Casimir bounds for a Heisenberg magnet on a graph of eleven sites and twelve bonds

Site i has spin sᵢ and spin vector Sᵢ (ħ = 1). Enclose the lowest eigenvalue E₀ of
  (a) H = 5S₁·S₂ + 4S₁·S₃ + 4S₂·S₄ + 5S₃·S₅ + 5S₄·S₆ + S₄·S₇ + 4S₅·S₇ + 5S₆·S₈ + 4S₇·S₉ + 5S₈·S₁₀ + S₉·S₁₀ + S₉·S₁₁, with all spins 1
  (b) H = 2S₁·S₂ + 2S₁·S₃ + 2S₂·S₄ + 2S₃·S₅ + 2S₄·S₆ + 2S₄·S₇ − S₅·S₇ + 2S₆·S₈ − S₇·S₉ + 2S₈·S₁₀ − S₉·S₁₀ − S₉·S₁₁, with spin 5/2 on sites 1, 3, 4, 6, 9 and 10; 1/2 on sites 2, 5, 7, 8 and 11
  (c) H = 5S₁·S₂ + 4S₁·S₃ + 2S₂·S₄ + 5S₃·S₅ + 5S₄·S₆ + 4S₄·S₇ + 2S₅·S₇ + 4S₆·S₈ + 4S₇·S₉ + 5S₈·S₁₀ + 5S₉·S₁₀ + 4S₉·S₁₁, with all spins 1

Bounds are rounded outwards (lower ones down, upper ones up). Percentages come from the rounded numbers as printed.

(a) Giving each term its own lowest eigenvalue, E₀ ≥ −88. Larger blocks can do better, and the addition of angular momenta solves some of them.

If the spins of two groups of sites add up to p ≥ q, the scalar product of their spin vectors is at least −q(p + 1). Allowing stars (a site with some of its neighbours), write H as the sum of the left sides in
  S₁·S₂ ≥ −1·2 = −2
  S₃·S₅ ≥ −2
  S₄·S₆ ≥ −2
  3S₇·S₉ ≥ −3·1·2 = −6
  4S₁·(S₂ + S₃) ≥ −4·1·3 = −12
  3S₄·(S₂ + S₆) ≥ −3·1·3 = −9
  S₄·(S₂ + S₆ + S₇) ≥ −1·4 = −4
  4S₅·(S₃ + S₇) ≥ −12
  5S₈·(S₆ + S₁₀) ≥ −5·1·3 = −15
  S₉·(S₇ + S₁₀ + S₁₁) ≥ −4
The shared terms add up: 1 + 4 = 5 for S₁·S₂, S₃·S₅; 1 + 3 + 1 = 5 for S₄·S₆; 3 + 1 = 4 for S₇·S₉, S₂·S₄. So E₀ ≥ −68.

For an upper bound, take the state with
  S₂ + S₃ (spin 2) and S₁ coupled to spin 1 up, with scalar product −3 and ⟨S₁ᶻ⟩ = −1/2, ⟨S₂ᶻ⟩ = ⟨S₃ᶻ⟩ = 3/4
  S₅ + S₉ (spin 2) and S₇ coupled to spin 1 down, with scalar product −3 and ⟨S₅ᶻ⟩ = ⟨S₉ᶻ⟩ = −3/4, ⟨S₇ᶻ⟩ = 1/2
  S₆ + S₁₀ (spin 2) and S₈ coupled to spin 1 up, with scalar product −3 and ⟨S₆ᶻ⟩ = ⟨S₁₀ᶻ⟩ = 3/4, ⟨S₈ᶻ⟩ = −1/2
  S₁₁ᶻ = 1, S₄ᶻ = −1
In a group of sites at its largest spin p, Sᵢ acts as sᵢ/p times the group's spin, and an inner bond gives sᵢsⱼ. The moments follow from a rule: if spins p and q are coupled to total spin S with Sᶻ = S, the first has the mean z component [S(S+1) + p(p+1) − q(q+1)]/(2S + 2). A bond between separate factors of the state gives ⟨Sᵢᶻ⟩⟨Sⱼᶻ⟩. This gives ⟨H⟩ = 5·(−3/2) + 4·(−3/2) + 4·(3/4)·(−1) + 5·(3/4)·(−3/4) + 5·(−1)·(3/4) + (−1)·(1/2) + 4·(−3/2) + 5·(−3/2) + 4·(−3/2) + 5·(−3/2) + (−3/4)·(3/4) − 3/4 = −415/8 = −51.875.

Hence −68 ≤ E₀ ≤ −51.875, a gap of 31% of the trial energy's depth below the spectrum's mean (at 0).

(b) Term by term, E₀ ≥ −65.

Allowing stars, write H as the sum of the left sides in
  −S₅·S₇ ≥ −1/4
  −S₇·S₉ ≥ −5/4
  −S₉·S₁₀ ≥ −25/4
  −S₉·S₁₁ ≥ −5/4
  2S₁·S₂ ≥ −2·(1/2)·(7/2) = −7/2
  2S₃·(S₁ + S₅) ≥ −2·(5/2)·4 = −20
  2S₄·(S₂ + S₆ + S₇) ≥ −2·(5/2)·(9/2) = −45/2
  2S₈·(S₆ + S₁₀) ≥ −2·(1/2)·6 = −6
So E₀ ≥ −61.

For an upper bound, take the state with
  S₁ + S₅ (spin 3) and S₃ coupled to spin 1/2 down, with scalar product −10 and ⟨S₁ᶻ⟩ = −10/9, ⟨S₃ᶻ⟩ = 5/6, ⟨S₅ᶻ⟩ = −2/9
  S₁₀ and S₈ coupled to spin 2 up, with scalar product −7/4 and ⟨S₈ᶻ⟩ = −1/3, ⟨S₁₀ᶻ⟩ = 7/3
  S₄ and S₂ + S₆ + S₇ (spin 7/2) coupled to spin 1 up, with scalar product −45/4 and ⟨S₂ᶻ⟩ = ⟨S₇ᶻ⟩ = 9/28, ⟨S₄ᶻ⟩ = −5/4, ⟨S₆ᶻ⟩ = 45/28
  S₁₁ᶻ = 1/2, S₉ᶻ = 5/2
This gives ⟨H⟩ = 2·(−10/9)·(9/28) + 2·(−25/3) + 2·(−45/28) + 2·(−5/3) + 2·(−225/28) + 2·(−45/28) − (−2/9)·(9/28) + 2·(45/28)·(−1/3) − (9/28)·(5/2) + 2·(−7/4) − (5/2)·(7/3) − (5/2)·(1/2) = −9341/168 ≤ −55.6011.

Hence −61 ≤ E₀ ≤ −55.6011, a gap of 9.7% of the trial energy's depth below the spectrum's mean (at 0).

(c) Term by term, E₀ ≥ −98.

Allowing stars, write H as the sum of the left sides in
  S₁·S₂ ≥ −2
  3S₃·S₅ ≥ −3·1·2 = −6
  S₄·S₆ ≥ −2
  4S₁·(S₂ + S₃) ≥ −4·1·3 = −12
  2S₄·(S₆ + S₇) ≥ −2·1·3 = −6
  2S₄·(S₂ + S₆ + S₇) ≥ −2·1·4 = −8
  2S₅·(S₃ + S₇) ≥ −6
  4S₈·(S₆ + S₁₀) ≥ −12
  4S₉·(S₇ + S₁₀ + S₁₁) ≥ −4·1·4 = −16
  S₁₀·(S₈ + S₉) ≥ −1·3 = −3
Here 1 + 4 = 5 for S₁·S₂; 3 + 2 = 5 for S₃·S₅; 1 + 2 + 2 = 5 for S₄·S₆; 2 + 2 = 4 for S₄·S₇; 4 + 1 = 5 for S₈·S₁₀, S₉·S₁₀. So E₀ ≥ −73.

For an upper bound, take the state with
  S₂ + S₃ (spin 2) and S₁ + S₅ (spin 2) coupled to spin 0, with scalar product −6
  S₄ + S₈ + S₉ (spin 3) and S₆ + S₇ + S₁₀ + S₁₁ (spin 4) coupled to spin 1 up, with scalar product −15 and ⟨S₄ᶻ⟩ = ⟨S₈ᶻ⟩ = ⟨S₉ᶻ⟩ = −1/2, ⟨S₆ᶻ⟩ = ⟨S₇ᶻ⟩ = ⟨S₁₀ᶻ⟩ = ⟨S₁₁ᶻ⟩ = 5/8
This gives ⟨H⟩ = 5·(−3/2) + 4·(−3/2) + 5·(−3/2) + 5·(−5/4) + 4·(−5/4) + 4·(−5/4) + 4·(−5/4) + 5·(−5/4) + 5·(−5/4) + 4·(−5/4) = −239/4 = −59.75.

Hence −73 ≤ E₀ ≤ −59.75, a gap of 22% of the trial energy's depth below the spectrum's mean (at 0).